LiBe⁶⁺ at a bond length of 5, lowest π state: bounding the mean inverse distance from the nucleus of charge 4 from both sides by a moment bootstrap

An electron moves around two fixed nuclei on the z axis: A, of charge 4, at z = −2.5, and B, of charge 3, at z = 2.5. Its distances are a from A and b from B. E is the lowest level with angular momentum 1 about the z axis. In atomic units, without the constant Coulomb energy between A and B,
  H = −∇²/2 + V, with V = −4/a − 3/b.
Take it as known from a trial state that E ≤ −2.59527. The trial state's other means are not bounds, however. The task is to bound the mean inverse distance from the nucleus of charge 4 in the exact state, without a basis set.

Use the prolate spheroidal coordinates λ = (a + b)/5 and μ = (a − b)/5, and let p = λ² − μ², so that λ ≥ 1, −1 ≤ μ ≤ 1 and V = 2μ/(5p) − 14λ/(5p). The lowest state is unique and has no nodes beyond those that its symmetry forces, so it is χ times a function of λ and μ, where χ = x + iy. As ∇²χ = 0, ∇²(χf) = χΔf, where Δf = ∇²f + 2∇χ·∇f/χ. Then
  |∇λ|² = 4(λ² − 1)/(25p), |∇μ|² = 4(1 − μ²)/(25p), ∇λ·∇μ = 0, Δλ = 16λ/(25p), Δμ = −16μ/(25p).
The quantity to bound is the mean of O = 2λ/(5p) − 2μ/(5p). In the trial state, which comes from a large variational calculation, this mean is about 1.000 (computed).

Let ψ be the lowest state, ⟨X⟩ the mean of X with weight |ψ|², and g = ∇ ln(ψ/χ). For any function f, ⟨f(H − E)⟩ = 0, which after integrating by parts reads
  ⟨f|g|²/2 + f(V − E) − Δf/4⟩ = 0.
For any vector field Y, integrating by parts gives
  ⟨Y·g + div Y/2⟩ = 0,
where div includes the weight |χ|², so that div(h∇v) = ∇h·∇v + hΔv. Here Y and ∇f must stay bounded near the charges, have no jumps, and grow at most like a power, so that no boundary term is left. The bootstrap keeps a few of these identities, forgets that they come from a wave function, and allows any probability distribution of the configuration and of g that satisfies them. The bound is the most extreme mean of any allowed distribution. An identity that this distribution already satisfies can't improve it alone. One that it violates may not either, if other distributions tie with it. To prove a bound, add the identities with multipliers, so that f and Y become sums. Completing the square in g gives
  ⟨f(V − E) − Δf/4 + div Y/2 − |Y|²/(2f)⟩ ≤ 0, provided that f ≥ 0.
As f ≥ 0, this stays true with E raised to −2.59527. Call the function in these brackets U. Then if O + U ≥ C everywhere, ⟨O⟩ ≥ C, and if O − U ≤ C everywhere, ⟨O⟩ ≤ C. “Proved” means that this was verified rigorously for all configurations by Bernstein subdivision. Proved bounds are rounded outwards. Limits are for ε → 0⁺, and a vanishing probability can still add to a mean that is large there. The distributions are rounded, so they meet even the kept identities only to within about 3% of their terms.

Each round scans a list of 26 simple identities for single additions, taking each f with its matching Y. It also looks for groups, by adding all the identities up to some degree and, if they gain, dropping the least useful in turn. It sets aside additions that gain too little, are numerically doubtful, or would bring more than 6 new identities or 14 in all. Of the rest it keeps the one with the largest estimate of ln(old gap/new gap)/(n + 1), even if another has a better bound. Here n is the number of identities added, and the gap is to the trial state's mean of O. Any other additions shown are picked afterwards, and only if their bounds are worse and don't nearly tie. The tests on the distributions also come afterwards, and play no part in the choice.

First the lower bound. Start with (1) and (2):
  (1) f = 1: ⟨|g|²⟩/2 + 2⟨μ/p⟩/5 − 14⟨λ/p⟩/5 − E = 0.
  (2) Y = ∇λ: ⟨∇λ·g⟩ + 8⟨λ/p⟩/25 = 0.
These alone give nothing beyond the range of O itself (computed).

Round 1. Some of the candidate identities:
  (3) Y = λμ∇μ: ⟨λμ∇μ·g⟩ + 2⟨λ/p⟩/25 − 2⟨λμ²/p⟩/5 = 0.
  (4) f = μ: ⟨μ|g|²⟩/2 + 4⟨μ/p⟩/25 − 14⟨λμ/p⟩/5 + 2⟨μ²/p⟩/5 − E⟨μ⟩ = 0.
  (5) Y = μ∇λ: ⟨μ∇λ·g⟩ + 8⟨λμ/p⟩/25 = 0.
  (6) Y = ∇μ: ⟨∇μ·g⟩ − 8⟨μ/p⟩/25 = 0.
  (7) Y = μ∇μ: ⟨μ∇μ·g⟩ + 2⟨1/p⟩/25 − 2⟨μ²/p⟩/5 = 0.
Adding identities to those kept so far would give (computed):
  (3): ⟨O⟩ ≥ 0.72
  (4) and (5): no gain (meaning under about 1% of what is left to gain)
  (6): ⟨O⟩ ≥ 0.37
  (7): ⟨O⟩ ≥ 0.75
Keep (7). With f = 1 and Y = 4.2∇λ − 4μ∇μ, ⟨O⟩ ≥ 0.74 is proved.
The allowed distribution with the smallest ⟨O⟩ is about this one (computed), which no wave function has:
  probability 0.9 at λ = 1.263, μ = −0.77 (1.2 from A), with g = −4.2∇λ − 3.08∇μ
  probability 0.1 at λ = 1.269, μ = 0.77 (1.2 from B), with g = −4.2∇λ + 3.08∇μ

Round 2. Some of the candidate identities, tested on this distribution with E = −2.59527:
  (4) as above.
    Here the left side is −0.71 − 0.10 + 2.18 + 0.24 − 1.60 ≈ 0.01.
  (5) as above.
    Here the left side is 0.245 − 0.249 ≈ −0.004.
  (8) Y = μ²∇μ: ⟨μ²∇μ·g⟩ + 4⟨μ/p⟩/25 − 12⟨μ³/p⟩/25 = 0.
    Here the left side is −0.095 − 0.099 + 0.175 ≈ −0.019.
  (9) f = λ²: ⟨λ²|g|²⟩/2 + 2⟨1/p⟩/25 − 2⟨λ²/p⟩/5 − 14⟨λ³/p⟩/5 + 2⟨λ²μ/p⟩/5 − E⟨λ²⟩ = 0.
    Here the left side is 1.83 + 0.08 − 0.64 − 5.63 − 0.39 + 4.14 ≈ −0.61.
  (10) Y = λ²∇μ: ⟨λ²∇μ·g⟩ − 8⟨λ²μ/p⟩/25 = 0.
    Here the left side is −0.256 + 0.314 ≈ 0.058.
  (11) Y = λ²∇λ: ⟨λ²∇λ·g⟩ + 12⟨λ³/p⟩/25 − 4⟨λ/p⟩/25 = 0.
    Here the left side is −0.638 + 0.965 − 0.201 ≈ 0.126.
  (6) as above.
    Here the left side is −0.160 + 0.197 ≈ 0.037.
  (12) f = λ: ⟨λ|g|²⟩/2 − 4⟨λ/p⟩/25 − 14⟨λ²/p⟩/5 + 2⟨λμ/p⟩/5 − E⟨λ⟩ = 0.
    Here the left side is 1.45 − 0.20 − 4.45 − 0.31 + 3.28 ≈ −0.23.
  (13) Y = λ∇λ: ⟨λ∇λ·g⟩ + 2⟨λ²/p⟩/5 − 2⟨1/p⟩/25 = 0.
    Here the left side is −0.505 + 0.636 − 0.080 ≈ 0.051.
Adding identities to those kept so far would give (computed):
  (4), (5), (8), (9), (10) and (11): ⟨O⟩ ≥ 0.908
  (6): ⟨O⟩ ≥ 0.754
  (12) and (13): ⟨O⟩ ≥ 0.760
  (4) and (5): no gain
Keep (4), (5), (8), (9), (10) and (11). Leaving one of them out would give, for example (computed):
  (4), (5), (8), (9) and (10) alone: ⟨O⟩ ≥ 0.825
  (4), (5), (8), (9) and (11) alone: ⟨O⟩ ≥ 0.811
With f = 1.439 + 0.46μ + 0.527λ² and Y = (6 + 1.6μ + 3λ²)∇λ + (−8μ + 3λ² − 5μ²)∇μ, ⟨O⟩ ≥ 0.905 is proved.
The allowed distribution with the smallest ⟨O⟩ is about this one (computed), which no wave function has:
  probability 0.8249 at λ = 1.213, μ = −0.69 (1.3 from A), with g = −4.91∇λ − 3.98∇μ
  probability 0.16 at λ = 1.24, μ = −1 (on the axis, 0.60 from A), with g = −5.04∇λ − 4.25∇μ
  probability 0.012 at λ = 1.56, μ = 1 (on the axis, 1.4 from B), with g = −4.68∇λ + 1.79∇μ
  probability 0.003 at λ = 1, μ = 0.84 (between A and B, 0.40 from B), with g = −4.4∇λ + 3.08∇μ
  probability 0.0001 at λ = 31, μ = 0 (in the midplane), with g = −5.69∇λ − 5.68∇μ

Round 3. Some of the candidate identities, tested on this distribution with E = −2.59527:
  (13) as above.
    Here the left side is −0.549 + 0.683 − 0.092 ≈ 0.042.
  (6) as above.
    Here the left side is −0.275 + 0.273 ≈ −0.002.
  (14) f = μ³: ⟨μ³|g|²⟩/2 − 6⟨μ/p⟩/25 + 18⟨μ³/p⟩/25 − 14⟨λμ³/p⟩/5 + 2⟨μ⁴/p⟩/5 − E⟨μ³⟩ = 0.
    Here the left side is −0.73 + 0.20 − 0.40 + 1.90 + 0.20 − 1.08 ≈ 0.09.
  (15) Y = μ³∇λ: ⟨μ³∇λ·g⟩ + 8⟨λμ³/p⟩/25 = 0.
    Here the left side is 0.221 − 0.218 ≈ 0.003.
  (12) as above.
    Here the left side is 2.03 − 0.22 − 4.78 − 0.42 + 3.18 ≈ −0.21.
  (16) f = λμ: ⟨λμ|g|²⟩/2 + 2⟨λμ²/p⟩/5 − 14⟨λ²μ/p⟩/5 − E⟨λμ⟩ = 0.
    Here the left side is −1.46 + 0.35 + 3.56 − 2.25 ≈ 0.20.
  (17) Y = λμ∇λ: ⟨λμ∇λ·g⟩ + 2⟨λ²μ/p⟩/5 − 2⟨μ/p⟩/25 = 0.
    Here the left side is 0.403 − 0.508 + 0.068 ≈ −0.037.
Adding identities to those kept so far would give (computed):
  (13): ⟨O⟩ ≥ 0.921
  (6): ⟨O⟩ ≥ 0.913
  (14) and (15): ⟨O⟩ ≥ 0.980
  (12) and (13): ⟨O⟩ ≥ 0.922
  (16) and (17): ⟨O⟩ ≥ 0.925
Keep (14) and (15). Leaving one of them out would give, for example (computed):
  (14) alone: ⟨O⟩ ≥ 0.927
  (15) alone: ⟨O⟩ ≥ 0.912
With f = 1.236 + 1.02μ + 0.863λ² + 0.9μ³ and Y = (4.645 + 3.8μ + 4.9λ² + 5μ³)∇λ + (−7.7μ + 4.6λ² − 11μ²)∇μ, ⟨O⟩ ≥ 0.9796 is proved.
The allowed distribution with the smallest ⟨O⟩ is about this one (computed), which no wave function has:
  probability 0.63 at λ = 1.254, μ = −0.87 (0.96 from A), with g = −5.17∇λ − 5.04∇μ
  probability 0.34 at λ = 1.178, μ = −0.55 (1.6 from A), with g = −4.95∇λ − 4.23∇μ
  probability 0.015 at λ = 3, μ = −1 (on the axis, 5.0 from A), with g = −5.64∇λ − 5.38∇μ
  probability 0.011 at λ = 1, μ = −0.96 (between A and B, 0.10 from A), with g = −4.55∇λ − 5.73∇μ
  probability 0.004 at λ = 1.8, μ = 1 (on the axis, 2.0 from B), with g = −4.93∇λ + 0.64∇μ

Round 4. Some of the candidate identities, tested on this distribution with E = −2.59527:
  (16) as above.
    Here the left side is −1.93 + 0.39 + 4.04 − 2.48 ≈ 0.02.
  (17) as above.
    Here the left side is 0.496 − 0.577 + 0.078 ≈ −0.003.
  (18) Y = λ∇μ: ⟨λ∇μ·g⟩ − 8⟨λμ/p⟩/25 = 0.
    Here the left side is −0.374 + 0.378 ≈ 0.004.
  (6) as above.
    Here the left side is −0.309 + 0.313 ≈ 0.004.
Adding identities to those kept so far would give (computed):
  (16) and (17): ⟨O⟩ ≥ 0.9860
  (18): ⟨O⟩ ≥ 0.9828
  (6): ⟨O⟩ ≥ 0.9807
Keep (16) and (17). Leaving one of them out would give, for example (computed):
  (17) alone: ⟨O⟩ ≥ 0.9808
  (16) alone: no gain
With f = 1.3546 + 1.61μ + 0.738λ² − 0.55λμ + 0.8μ³ and Y = (4.978 + 6μ + 4.2λ² − 3λμ + 5.2μ³)∇λ + (−7.182μ + 4.5λ² − 10μ²)∇μ, ⟨O⟩ ≥ 0.9855 is proved.

Now the upper bound. Start with (1) and (2).
With f = 0.35 and Y = 6∇λ, ⟨O⟩ ≤ 7.4 is proved.

Round 1. Adding identities to those kept so far would give (computed):
  (18): ⟨O⟩ ≤ 3.9
  (12) and (13): ⟨O⟩ ≤ 7.0
  (7): ⟨O⟩ ≤ 1.4
Keep (7). With f = 0.89 and Y = 6∇λ − 6μ∇μ, ⟨O⟩ ≤ 1.37 is proved.
The allowed distribution with the largest ⟨O⟩ is about this one (computed), which no wave function has:
  probability 1 at λ = 1.156, μ = −0.86 (0.74 from A), with g = −6.74∇λ − 5.8∇μ

Round 2. Some of the candidate identities, tested on this distribution with E = −2.59527:
  (6) as above.
    Here the left side is −0.405 + 0.461 ≈ 0.056.
  (4) as above.
    Here the left side is −2.77 − 0.23 + 4.66 + 0.50 − 2.23 ≈ −0.07.
  (5) as above.
    Here the left side is 0.523 − 0.533 ≈ −0.010.
  (19) f = μ²: ⟨μ²|g|²⟩/2 − 2⟨1/p⟩/25 + 2⟨μ²/p⟩/5 − 14⟨λμ²/p⟩/5 + 2⟨μ³/p⟩/5 − E⟨μ²⟩ = 0.
    Here the left side is 2.38 − 0.13 + 0.50 − 4.01 − 0.43 + 1.92 ≈ 0.23.
  (20) Y = μ²∇λ: ⟨μ²∇λ·g⟩ + 8⟨λμ²/p⟩/25 = 0.
    Here the left side is −0.450 + 0.458 ≈ 0.008.
  (12) as above.
    Here the left side is 3.73 − 0.31 − 6.27 − 0.67 + 3.00 ≈ −0.52.
  (13) as above.
    Here the left side is −0.703 + 0.896 − 0.134 ≈ 0.059.
Adding identities to those kept so far would give (computed):
  (4), (5) and (6): ⟨O⟩ ≤ 1.06
  (19) and (20): ⟨O⟩ ≤ 1.12
  (12) and (13): no gain
  (6): ⟨O⟩ ≤ 1.25
Keep (4), (5) and (6). Leaving one of them out would give, for example (computed):
  (5) and (6) alone: ⟨O⟩ ≤ 1.25
  (4) and (6) alone: ⟨O⟩ ≤ 1.25
  (4) and (5) alone: ⟨O⟩ ≤ 1.29
With f = 1.814 − 1.7μ and Y = (10.37 − 9μ)∇λ + (8 − 9.7μ)∇μ, ⟨O⟩ ≤ 1.061 is proved.
One more round was tried, but did not end in a better proved bound.

Together, 0.9855 ≤ ⟨O⟩ ≤ 1.061.